Pairing of 62 active spin-½ atoms in shells of a circular trap: quasi-spin bounds

Above three frozen levels, the model keeps six levels at ε = 0, 1, 2, 3, 4, 5 (in model units), with room for Ω = 4, 5, 6, 7, 8, 9 time-reversed pairs. All 62 spin-½ atoms are paired (seniority 0). With p_j pairs in level j, and S₊ = Σ S_j₊ creating a pair in any state,
H = 2 p₂ + 4 p₃ + 6 p₄ + 8 p₅ + 10 p₆ − G S₊S₋, G = 0.15.
Bound the lowest energy E in this sector.

Bounds are rounded outwards (lower ones down, upper ones up), and the terms that go into them to the safe side. Gaps come from the printed numbers, unless stated otherwise.

The levels are quasi-spins 2, 5/2, 3, 7/2, 4, 9/2, with S_j₊S_j₋ = p_j(Ω_j − p_j + 1). The Fermi sea p = (4, 5, 6, 7, 8, 1) gives E ≤ 150 − 0.15·(4·1 + 5·1 + 6·1 + 7·1 + 8·1 + 1·9) = 144.15. The total quasi-spin is ≤ 39/2, so its Casimir gives S₊S₋ ≤ 31·9 = 279 and E ≥ 150 − 0.15·279 = 108.15. The state φ that attains 279 fills each level to 31/39, and has energy (31/39)·230 − 41.85 ≤ 140.98.

Schur complement. The state φ draws 31 of 39 places without replacement, so its energy variance is (31·8/38)·[1780/39 − (230/39)²] ≤ 70.885. Orthogonal to φ the quasi-spin is ≤ 37/2, so S₊S₋ ≤ 30·8 and H ≥ 150 − 0.15·240 = 114. With φ's energy rounded down, the lower root of (140.97 − E)(114 − E) = 70.885 gives E ≥ 111.58.

Two-level pieces. Write H as a sum of five pieces, each with one step of the spectrum and a share of G, so that E is at least the sum of their minima. With q pairs above level k, a piece is tridiagonal in q, for two quasi-spins that Perron–Frobenius makes maximal.
k | piece | quasi-spins | q | lowest ≥
1 | 2 q − 0.0015 S₊S₋ | 2, 35/2 | 27 to 31 | 53.628
2 | 2 q − 0.0105 S₊S₋ | 9/2, 15 | 22 to 30 | 41.739
3 | 2 q − 0.033 S₊S₋ | 15/2, 12 | 16 to 24 | 25.649
4 | 2 q − 0.0495 S₊S₋ | 11, 17/2 | 9 to 17 | 9.963
5 | 2 q − 0.0555 S₊S₋ | 15, 9/2 | 1 to 9 | −3.921
Piece 1 has diagonal (53.6295, 55.655, 57.6865, 59.724, 61.7675) and off-diagonal −0.0015·(√896, √1218, √1080, √620). Shifted by −53.628, its pivots are 0.00150, 0.683, 4.05, 6.10, 8.1 > 0.
Summing all five, E ≥ 127.05.

Cauchy–Schwarz. Here the hole ordering S₊S₋ = S₋S₊ + 23 does better. With weights w = 0.053, 0.08, 0.122, 0.175, 0.247, 0.323 of sum 1, S₋S₊ ≤ Σ S_j₋S_j₊/w_j, so H ≥ Σ f_j(p_j) − 3.45 with convex f_j:
f₁ = −(0.15/0.053)(p + 1)(4 − p), increments −5.66, 0, 5.66, 11.32
f₂ = 2 p − (0.15/0.08)(p + 1)(5 − p), increments −3.63, 0.13, 3.88, 7.63, 11.38
f₃ = 4 p − (0.15/0.122)(p + 1)(6 − p), increments −0.92, 1.54, 4.00, 6.46, 8.92, 11.38
f₄ = 6 p − (0.15/0.175)(p + 1)(7 − p), increments 1.71, 3.43, 5.14, 6.86, 8.57, 10.29, 12.00
f₅ = 8 p − (0.15/0.247)(p + 1)(8 − p), increments 4.36, 5.57, 6.79, 8.00, 9.21, 10.43, 11.64, 12.86
f₆ = 10 p − (0.15/0.323)(p + 1)(9 − p), increments 6.75, 7.68, 8.61, 9.54, …, 14.18
The 31 smallest increments end at 11.38 (next: 11.38) and give p = (4, 5, 5, 6, 6, 5), so E ≥ 0 + 10 + 12.622 + 30 + 39.497 + 38.854 − 3.45 ≥ 127.52.

Barta. No off-diagonal element of H is positive, so E is at least the least local energy Hψ/ψ of any ψ > 0. With the amplitude Π x_j^p_j on each placement of the 31 pairs, Hψ/ψ = Σ 2ε_j p_j − G[31 + (Σ p_j/x_j)(Σ (Ω_j − p_j) x_j)]. For x = 1, 0.846, 0.697, 0.546, 0.395, 0.244, the five lowest of the 1,203 fillings p and the highest are
(4, 5, 6, 7, 0, 9): 166 − 0.15·(31 + 68.225·3.16) ≥ 129.01
(0, 1, 6, 7, 8, 9): 222 − 0.15·(31 + 79.75·7.384) ≥ 129.01
(4, 5, 5, 0, 8, 9): 184 − 0.15·(31 + 74.223·4.519) ≥ 129.03
(4, 5, 6, 7, 8, 1): 150 − 0.15·(31 + 55.691·1.952) ≥ 129.04
(1, 0, 6, 7, 8, 9): 220 − 0.15·(31 + 79.568·7.23) ≥ 129.05
(0, 5, 6, 7, 8, 5): 190 − 0.15·(31 + 68.084·4.976) ≥ 134.53
So E ≥ 129.01.

The projected BCS state (S₁₊ + 0.83 S₂₊ + 0.66 S₃₊ + 0.49 S₄₊ + 0.34 S₅₊ + 0.21 S₆₊)³¹|0⟩/31! has a squared norm of about 7.04×10⁻¹³, the t³¹ coefficient of (1 + t)⁴ (1 + 0.6889 t)⁵ (1 + 0.4356 t)⁶ (1 + 0.2401 t)⁷ (1 + 0.1156 t)⁸ (1 + 0.0441 t)⁹. It has ⟨p⟩ ≈ 3.86, 4.75, 5.54, 6.07, 6.03, 4.76 and, from unrounded values, Σ 2ε_j⟨p_j⟩ ≤ 163.8624 and ⟨S₊S₋⟩ ≥ 221.3649, so E ≤ 163.8624 − 0.15·221.3649 ≤ 130.658. Barta's least and greatest local energies Hψ/ψ for a converged ψ > 0 (1,203 components, 50 ms) give 130.647 ≤ E ≤ 130.648, with ⟨p⟩ ≈ 3.86, 4.74, 5.52, 6.06, 6.00, 4.82. That upper bound is a gain of 13.502 on the sea, of which this projected state misses 0.074%.

The column G = 0.15 gives the gap from each lower bound above to 130.648, as a share of that gain. The other two use their own gains, and retuned, unrounded bounds.
method | G = 0.0375 | G = 0.15 | G = 0.6 | time
Casimir | 3114% | 167% | 26% | <1 ms
Schur | 3348% | 141% | 10% | <1 ms
two-level pieces | 253% | 27% | 1.6% | 0.2 s
Cauchy–Schwarz | 2.5% | 23% | 17% | 0.1 s
Barta | 226% | 12% | 0.51% | 80 ms